Bounds on BeH₆⁸⁺ (centred octahedron, R = 1 bohr) carried over from other molecules

Two electrons move in the continuum around fixed nuclei: Be and H(2) are the poles of a regular octahedron and H(3), H(4), H(5) and H(6) go round its equator, all at a distance R from H(1) at its centre, where R = 1. In atomic units Ĥ = h₁ + h₂ + 1/r₁₂, with h = −∇²/2 − 1/r_H(1) − 4/r_Be − 1/r_H(2) − 1/r_H(3) − 1/r_H(4) − 1/r_H(5) − 1/r_H(6). Energies omit the nuclear repulsion, 5·1/1 + 4/1 + 8·1/1.4142 + 4·4/1.4142 + 2·1/2 + 4/2 ≈ 28.971. The point group is C4v, with H(1) at (0, 0, −0.30), Be at (0, 0, 0.70), H(2) at (0, 0, −1.30) and H(3) at (1.00, 0, −0.30) and the others placed by symmetry. How well do certified results for other charges and sizes bound the energy E of its lowest singlet and triplet, with no new integral?

Bounds are rounded outwards (lower ones down, upper ones up), with L/κ and its weighted sum rounded down and the cost of missing charge up. Percentages come from the printed numbers.

Let another molecule have the certified lower bound L, and fit on some of these centres when enlarged κ times. Scaling gives κT − ΣZ/r + 1/r₁₂ ≥ L/κ with its charges Z, where T is the kinetic energy. Averaging over equivalent placings shares those charges out. From a library of solved molecules of comparable charge and size, a linear program picks some, with weights w that use no more repulsion than Ĥ has (Σw ≤ 1), and leave a share t = 1 − Σwκ ≥ 0 of T. If charges totalling z are missing once w is rounded down, they and tT are bounded like a hydrogenic atom, which costs z²/t for singlets and 5z²/(8t) for triplets. Then E is at least Σ wL/κ less that cost. Each row names a molecule, its charges and the centres that it is put on, and κ is the first two centres' distance here over that in the molecule (rounded up if irrational).

singlets of diatomics | L | κ | Z at H(1) | Z at Be | Z at H(2) | Z at H(3) | L/κ | w
Li₂⁴⁺ (3, 3) on H(1), Be | −11.539 | 1/2 = 0.5 | 3 | 3 | 0 | 0 | −23.078 | 0.04
Be₂⁶⁺ (4, 4) on Be, H(2) | −18.805 | 2/2.5 = 0.8 | 0 | 4 | 4 | 0 | −23.507 | 0.25
Be₂⁶⁺ (4, 4) on H(3), H(5) | −18.805 | 2/2.5 = 0.8 | 0 | 0 | 0 | 2 | −23.507 | 0.24
B₂⁸⁺ (5, 5) on H(1), Be | −34.558 | 1/1 = 1 | 5 | 5 | 0 | 0 | −34.558 | 0.175
B₂⁸⁺ (5, 5) on H(3), H(5) | −29.508 | 2/2 = 1 | 0 | 0 | 0 | 2.5 | −29.508 | 0.007
N₂¹²⁺ (7, 7) on Be, H(3) | −62.137 | 1.414214/1 ≈ 1.41422 | 0 | 7 | 0 | 1.75 | −43.938 | 0.285
weighted sum |  | 0.9970527 | 0.995 | 3.99 | 1 | 0.99625 | −31.2181 | 0.997

With z = 0.005 + 0.01 + 4·0.00375 and t = 0.0029473, E ≥ −31.2181 − 0.3054 = −31.5235.

singlets of up to six centres | L | κ | Z at H(1) | Z at Be | Z at H(2) | Z at H(3) | L/κ | w
B₃¹³⁺ (5, 5, 5) on H(3), Be, H(5) | −43.979 | 1.414214/1 ≈ 1.41422 | 0 | 5 | 0 | 2.5 | −31.098 | 0.145
HeH₅⁵⁺ (2, 1, 1, 1, 1, 1) on Be, H(2), H(3), H(4), H(5), H(6) | −6.186 | 2/4.242641 ≈ 0.47141 | 0 | 2 | 1 | 1 | −13.123 | 0.635
NeC¹⁴⁺ (10, 6) on Be, H(1) | −125.086 | 1/0.4 = 2.5 | 6 | 10 | 0 | 0 | −50.035 | 0.113
OC¹²⁺ (8, 6) on Be, H(1) | −84.816 | 1/0.5 = 2 | 6 | 8 | 0 | 0 | −42.408 | 0.053
ON¹³⁺ (8, 7) on Be, H(2) | −73.250 | 2/1 = 2 | 0 | 8 | 7 | 0 | −36.625 | 0.028
FN¹⁴⁺ (9, 7) on Be, H(2) | −89.577 | 2/1 = 2 | 0 | 9 | 7 | 0 | −44.789 | 0.023
weighted sum |  | 0.99490725 | 0.996 | 3.98 | 0.992 | 0.9975 | −22.7996 | 0.997

With z = 0.004 + 0.02 + 0.008 + 4·0.0025 and t = 0.00509275, E ≥ −22.7996 − 0.3464 = −23.1460.

singlets of up to seven centres | L | κ | Z at H(1) | Z at Be | Z at H(2) | Z at H(3) | L/κ | w
B₃¹³⁺ (5, 5, 5) on H(3), Be, H(5) | −43.979 | 1.414214/1 ≈ 1.41422 | 0 | 5 | 0 | 2.5 | −31.098 | 0.05
LiH₆⁷⁺ (1, 3, 1, 1, 1, 1, 1) on H(1), Be, H(2), H(3), H(4), H(5), H(6) | −13.242 | 1/1.5 = 2/3 | 1 | 3 | 1 | 1 | −19.863 | 0.671
NC¹¹⁺ (7, 6) on Be, H(2) | −56.939 | 2/1 = 2 | 0 | 7 | 6 | 0 | −28.470 | 0.054
FC¹³⁺ (9, 6) on Be, H(1) | −107.442 | 1/0.4 = 2.5 | 6 | 9 | 0 | 0 | −42.977 | 0.021
LiHe₂H⁶⁺ (1, 2, 2, 3) on H(1), H(3), H(5), Be | −13.727 | 1/1.25 = 0.8 | 1 | 3 | 0 | 1 | −17.159 | 0.201
weighted sum |  | 2518033/3000000 | 0.998 | 3.433 | 0.995 | 0.997 | −20.7719 | 0.997

With z = 0.002 + 0.567 + 0.005 + 4·0.003 and t = 481967/3000000, E ≥ −20.7719 − 2.1375 = −22.9094. From above, the library's best singlet trial function for this shape, that of LiH₆⁷⁺ (1, 3, 1, 1, 1, 1, 1) on H(1), Be, H(2), H(3), H(4), H(5), H(6), with κ = 2/3, has T ≤ 6.727, 1/r₁₂ ≤ 1.424 and Σ1/r ≥ 1.553 at H(1), 5.033 at Be, 0.723 at H(2) and 1.003 at H(3)/H(4)/H(5)/H(6), so E ≤ 6.727/(2/3)² + (1.424 − 1.553 − 4·5.033 − 0.723 − 4·1.003)/(2/3) ≤ −22.358.

triplets of diatomics | L | κ | Z at H(1) | Z at Be | Z at H(2) | Z at H(3) | L/κ | w
BeLi⁵⁺ (4, 3) on Be, H(3) | −15.518 | 1.414214/2 ≈ 0.70711 | 0 | 4 | 0 | 0.75 | −21.946 | 0.012
Be₂⁶⁺ (4, 4) on Be, H(2) | −18.805 | 2/2.5 = 0.8 | 0 | 4 | 4 | 0 | −23.507 | 0.25
Be₂⁶⁺ (4, 4) on H(3), H(5) | −18.805 | 2/2.5 = 0.8 | 0 | 0 | 0 | 2 | −23.507 | 0.251
B₂⁸⁺ (5, 5) on H(1), Be | −34.001 | 1/1 = 1 | 5 | 5 | 0 | 0 | −34.001 | 0.2
C₂¹⁰⁺ (6, 6) on Be, H(3) | −44.837 | 1.414214/1.25 ≈ 1.13138 | 0 | 6 | 0 | 1.5 | −39.631 | 0.05
N₂¹²⁺ (7, 7) on Be, H(3) | −62.065 | 1.414214/1 ≈ 1.41422 | 0 | 7 | 0 | 1.75 | −43.887 | 0.235
weighted sum |  | 0.99819602 | 1 | 3.993 | 1 | 0.99725 | −31.1356 | 0.998

With z = 0.007 + 4·0.00275 and t = 0.00180398, E ≥ −31.1356 − 0.1123 = −31.2479.

triplets of up to six centres | L | κ | Z at H(1) | Z at Be | Z at H(2) | Z at H(3) | L/κ | w
HeH₅⁵⁺ (2, 1, 1, 1, 1, 1) on Be, H(2), H(3), H(4), H(5), H(6) | −5.946 | 2/4.242641 ≈ 0.47141 | 0 | 2 | 1 | 1 | −12.614 | 0.174
He₄H₂⁸⁺ (2, 2, 2, 1, 2, 1) on Be, H(2), H(3), H(4), H(5), H(6) | −9.934 | 2/3.535534 ≈ 0.56569 | 0 | 2 | 2 | 1.5 | −17.561 | 0.412
NeB¹³⁺ (10, 5) on Be, H(1) | −93.954 | 1/0.4 = 2.5 | 5 | 10 | 0 | 0 | −37.582 | 0.158
FBe¹¹⁺ (9, 4) on Be, H(1) | −70.585 | 1/0.5 = 2 | 4 | 9 | 0 | 0 | −35.293 | 0.048
BeH₄⁶⁺ (4, 1, 1, 1, 1) on Be, H(3), H(4), H(5), H(6) | −15.312 | 1.414214/1.5 ≈ 0.94281 | 0 | 4 | 0 | 1 | −16.241 | 0.19
LiHe₂H⁶⁺ (1, 2, 2, 3) on H(1), H(3), H(5), Be | −12.626 | 1/1.25 = 0.8 | 1 | 3 | 0 | 1 | −15.783 | 0.016
weighted sum |  | 0.99802352 | 0.998 | 3.992 | 0.998 | 0.998 | −20.4004 | 0.998

With z = 0.002 + 0.008 + 0.002 + 4·0.002 and t = 0.00197648, E ≥ −20.4004 − 0.1265 = −20.5269.

triplets of up to seven centres | L | κ | Z at H(1) | Z at Be | Z at H(2) | Z at H(3) | L/κ | w
LiH₆⁷⁺ (1, 3, 1, 1, 1, 1, 1) on H(1), Be, H(2), H(3), H(4), H(5), H(6) | −12.197 | 1/1.5 = 2/3 | 1 | 3 | 1 | 1 | −18.296 | 0.751
LiH₆⁷⁺ (1, 3, 1, 1, 1, 1, 1) on H(1), Be, H(2), H(3), H(4), H(5), H(6) | −15.139 | 1/1 = 1 | 1 | 3 | 1 | 1 | −15.139 | 0.248
weighted sum |  | 1123/1500 | 0.999 | 2.997 | 0.999 | 0.999 | −17.4948 | 0.999

With z = 0.001 + 1.003 + 0.001 + 4·0.001 and t = 377/1500, E ≥ −17.4948 − 2.5318 = −20.0266. From above, the library's best triplet trial function for this shape, that of LiH₆⁷⁺ (1, 3, 1, 1, 1, 1, 1) on H(1), Be, H(2), H(3), H(4), H(5), H(6), with κ = 2/3, has T ≤ 5.847, 1/r₁₂ ≤ 0.598 and Σ1/r ≥ 2.074 at H(1), 3.653 at Be, 1.015 at H(2) and 1.147 at H(3)/H(4)/H(5)/H(6), so E ≤ 5.847/(2/3)² + (0.598 − 2.074 − 4·3.653 − 1.015 − 4·1.147)/(2/3) ≤ −19.380.

Solving this system directly shows the losses. In brackets is each bound's distance from the direct upper bound, relative to the ionization energy (the ion's ground energy, from a separate trial function, less this level's upper bound: −12.401 + 22.527 = 10.126 for ¹A₁, −12.401 + 19.601 = 7.200 for ³A₁):

spin | direct enclosure | direct, without electron repulsion | carried lower bounds | carried upper bound
singlet | [−22.52849, −22.52777] | −24.804 (22%) | −31.5235 (89%), −23.1460 (6.1%), −22.9094 (3.8%) | −22.358 (1.7%)
triplet | [−19.60847, −19.60166] | −20.492 (12%) | −31.2479 (162%), −20.5269 (13%), −20.0266 (5.9%) | −19.380 (3.1%)

The carried bounds alone put the triplet at least 2.3314 above the singlet.